Weighted cluster bounds for the Hubbard model on the sodalite net at n = 2/3

Spin-½ electrons move on an infinite three-dimensional lattice with sites A, B, C, D, E and F in each cell. Each cell's bonds, with the far end's cell offset in brackets, are A–B, A–C, B–D, C–E, D–F, E–F, A–E(1,0,0), B–F(1,0,0), C–B(0,1,0), E–D(0,1,0), D–A(0,0,1), F–C(0,0,1). Each site has four bonds.

  H = −Σ_bonds t T_ij + Σ_sites U d_i,

with T_ij = Σ_σ (c†_iσ c_jσ + h.c.), n_i = n_i↑ + n_i↓ and d_i = n_i↑ n_i↓. Here t = 1 and U = 16. There are n = 2/3 electrons per site, or 4 per cell, and e is the ground-state energy per site. How well do clusters of 2 to 8 sites, and stars, bound e from below?

Bounds are rounded outwards (lower ones down, upper ones up), and levels are rounded down unless marked “about”. Unless stated otherwise, gaps and percentages come from the printed numbers.

Single bonds. Sharing each site's terms equally among its bonds writes H as a sum of two-site operators h.
  12 per cell: h = −T_12 + 4(d_1 + d_2). Its covalent and even ionic singlets form [[0, −2], [−2, 4]]. With N = 0 to 4 electrons the lowest levels are 0, −1, 2 − 2√2 ≥ −0.8285, 3 and 8.
A bond holds N = 4/3 on average, and the cheapest mixture has N = 1 and 2, with weights 2/3 and 1/3, so e ≥ 2 × [2/3 × (−1) + 1/3 × (−0.8285)] ≥ −1.8857.

Stars. Give each site its own terms, with μ = 1, and half of each of its bonds. Its neighbours then enter through a single orbital 2, with hopping ½√(Σt²).
  Σt² = 4 × 1², so h = −T_12 + 16 d_1 − n_1, with lowest levels 0, −0.5 − 0.5√5 ≥ −1.6181, −2.0841, 6.5 − 0.5√229 ≥ −1.0664 and 14 for N = 0 to 4.
So e ≥ [6 × (−2.0841) + 1 × 4]/6 ≥ −1.4175.

Upper bounds come from trial states. Uncorrelated sites, filled at random so as to minimize just the on-site terms, have energy 0. A Hartree–Fock state (local spins up to 0.33, a net spin of 0.33 per site) gives e ≤ −0.7660. Separate rods holding 7/9 of the bonds, in matrix-product states of bond dimension 120, give e ≤ −0.7895. A gap is the distance from a lower bound to −0.7895, relative to the energy 0.7895 gained over the uncorrelated sites.

Anderson's clusters. Averaging a ground state over the lattice's symmetries keeps its energy and gives equivalent terms equal means. All sites are equivalent. So if a cluster operator h has the same total coefficient, for each type of term, as one cell of H − μ Σ n_i, then 6e − 4μ = ⟨h⟩, which is at least the lowest level λ of h over all sectors of particle number and Sᶻ. Each bound has its own best μ, and a cluster's means refer to a mixture of the lowest states of h with the right density. The table gives the lower bound on e when each total is shared equally, and when the shares are optimized. Sites are named by position, so B100 is site B of cell (1,0,0).
row | sites | shape | bonds | largest sector | equal weights | optimized | gap | seconds
(a) | A000 B000 E100 | path | 2 | 9 | −1.8894 | −1.8298 | 132% | <0.1
(b) | A000 B000 E100 F100 | 4-ring | 4 | 36 | −1.3095 | −1.3095 | 66% | <0.1
(c) | A000 B000 C000 E100 | star | 3 | 36 | −1.5369 | −1.4572 | 85% | <0.1
(d) | A000 B000 C000 E100 F100 | 4-ring, one dangling site | 5 | 100 | −1.3477 | −1.2881 | 63% | 0.2
(e) | A000 C100 E100 F100 D110 | star | 4 | 100 | −1.3685 | −1.2730 | 61% | 0.1
(f) | A000 B000 C000 D000 E000 F000 | 6-ring | 6 | 400 | −1.4027 | −1.4027 | 78% | 0.1
(g) | A000 B000 C100 E100 F100 D110 | 4-ring, two dangling sites | 6 | 400 | −1.3902 | −1.2508 | 58% | 0.4
(h) | A000 B000 C100 E100 F100 B110 D110 | two 4-rings | 8 | 1225 | −1.2494 | −1.1936 | 51% | 1
(i) | A000 B000 C000 C100 E100 F100 D110 | 4-ring, three dangling sites | 7 | 1225 | −1.3368 | −1.2144 | 54% | 2
(j) | A000 B000 C000 D000 E000 F000 A001 C001 | 4-ring, 6-ring | 9 | 4900 | −1.3071 | −1.2440 | 58% | 11
(k) | A000 B000 C100 D100 E100 F100 C101 D110 | 4-ring, four dangling sites | 8 | 4900 | −1.3217 | −1.1796 | 49% | 5
With equal weights (d), (e), (f), (g), (i), (j) and (k) each lose to some smaller cluster. Optimized, (h) with 7 sites beats every equal-weight row. At equal size, optimized (e) beats (d) and (k) beats (j) despite having fewer bonds.

Number the sites as listed, from 1. Row (a) has bonds 12 13. Its optimized weights, at μ = 0, round to
  h = −12(T_12 + T_13)/2 + 55.53 d_1 + 40.47(d_2 + d_3)/2 − 1.02 n_1 + 1.02(n_2 + n_3)/2.
With 0, 1, 2, … electrons the lowest levels are about 0.00, −8.77, −10.978, −6.11, 12.97, 39.48, 96.00. The proved minimum gives e ≥ −10.9783/6 ≥ −1.8298.

Row (e) has bonds 13 23 34 35. Its optimized weights, at μ = 0.86, round to
  h = −12(T_13 + T_23 + T_34 + T_35)/4 + 41.38(d_1 + d_2 + d_4 + d_5)/4 + 54.62 d_3 − 2.05(n_1 + n_2 + n_4 + n_5)/4 − 3.11 n_3.
The levels are about 0.00, −7.95, −11.084, −11.03, −11.075, −9.19, 0.03, 9.50, 18.95, 33.32, 85.68. The proved minimum gives e ≥ [−11.0837 + 0.86 × 4]/6 ≥ −1.2740. A separate certificate, not shown, has less rounded coefficients, and its own minimum over all particle numbers gives −1.2730.

Row (g) has bonds 12 14 25 34 45 46. Its optimized weights, at μ = 1.24, round to
  h = −2.74(T_12 + T_25)/2 − 5.9(T_14 + T_45)/2 − 3.36(T_34 + T_46)/2 + 28.89(d_1 + d_5)/2 + 13.38 d_2 + 11.25(d_3 + d_6)/2 + 42.48 d_4 − 3.69(n_1 + n_5)/2 − 1.08 n_2 + 0.07(n_3 + n_6)/2 − 2.74 n_4.
The levels are about 0.00, −7.20, −11.40, −12.26, −12.464, −12.16, −10.92, −5.40, 0.79, 12.40, 24.65, 40.59, 81.12. The proved minimum gives e ≥ [−12.4643 + 1.24 × 4]/6 ≥ −1.2508.

Row (k) has bonds 12 15 26 35 46 56 58 67. In its certificate, at μ = 1.01, h is the sum over rows of the coefficient times the average of the operators.
operators | equal share | mean at equal shares (uncertified) | optimized coefficient, rounded
T_ij, total −12:
  T_12 | 1/8 | 0.88 | −0.9
  T_15, T_26 | 1/4 | 0.63 | −3.71
  T_35, T_46, T_58, T_67 | 1/2 | 0.88 | −4.22
  T_56 | 1/8 | 0.48 | −3.17
d_i, total 96:
  d_1, d_2 | 1/4 | 0.01 | 21.93
  d_3, d_4, d_7, d_8 | 1/2 | 0.005 | 12.81
  d_5, d_6 | 1/4 | 0.03 | 61.26
n_i, total −6.06:
  n_1, n_2 | 1/4 | 0.64 | −1.62
  n_3, n_4, n_7, n_8 | 1/2 | 0.69 | −0.5
  n_5, n_6 | 1/4 | 0.64 | −3.94
The levels are about 0.00, −6.26, −9.69, −10.41, −10.93, −11.117, −11.118, −10.50, −9.46, −6.48, −3.55, 0.05, 3.81, 13.80, 24.74, 51.81, 83.88. The proved minimum gives e ≥ [−11.1180 + 1.01 × 4]/6 ≥ −1.1797. A separate certificate with less rounded coefficients gives −1.1796. Equal weights let ⟨T_35⟩ exceed ⟨T_56⟩ by 0.40, and the optimum brings both to about 0.68.

Reweighting (k) gains 0.1421, or 27% of its gap at equal weights. By the unrounded bounds of separate runs, reweighting only T_ij gives 29% of that gain, only d_i gives 28% and only n_i gives 2%. Reweighting all but T_ij gives 39%, all but d_i gives 35% and all but n_i gives 76%.

The gap 0.3901 of (k) splits among the terms of H by the difference of their uncertified means:
term | coefficient per site | mean in the bound | in the best trial state | part of the gap
T_ij | −2 | 0.67692 | 0.43462 | 0.485
d_i | 16 | 0.01089 | 0.00498 | −0.095

Result: −1.1796 ≤ e ≤ −0.7895, a gap of 49%. The lower bound comes from the separate certificate for row (k). The best mean-field energy found, −0.7660, is too high by 0.0235 to 0.4136.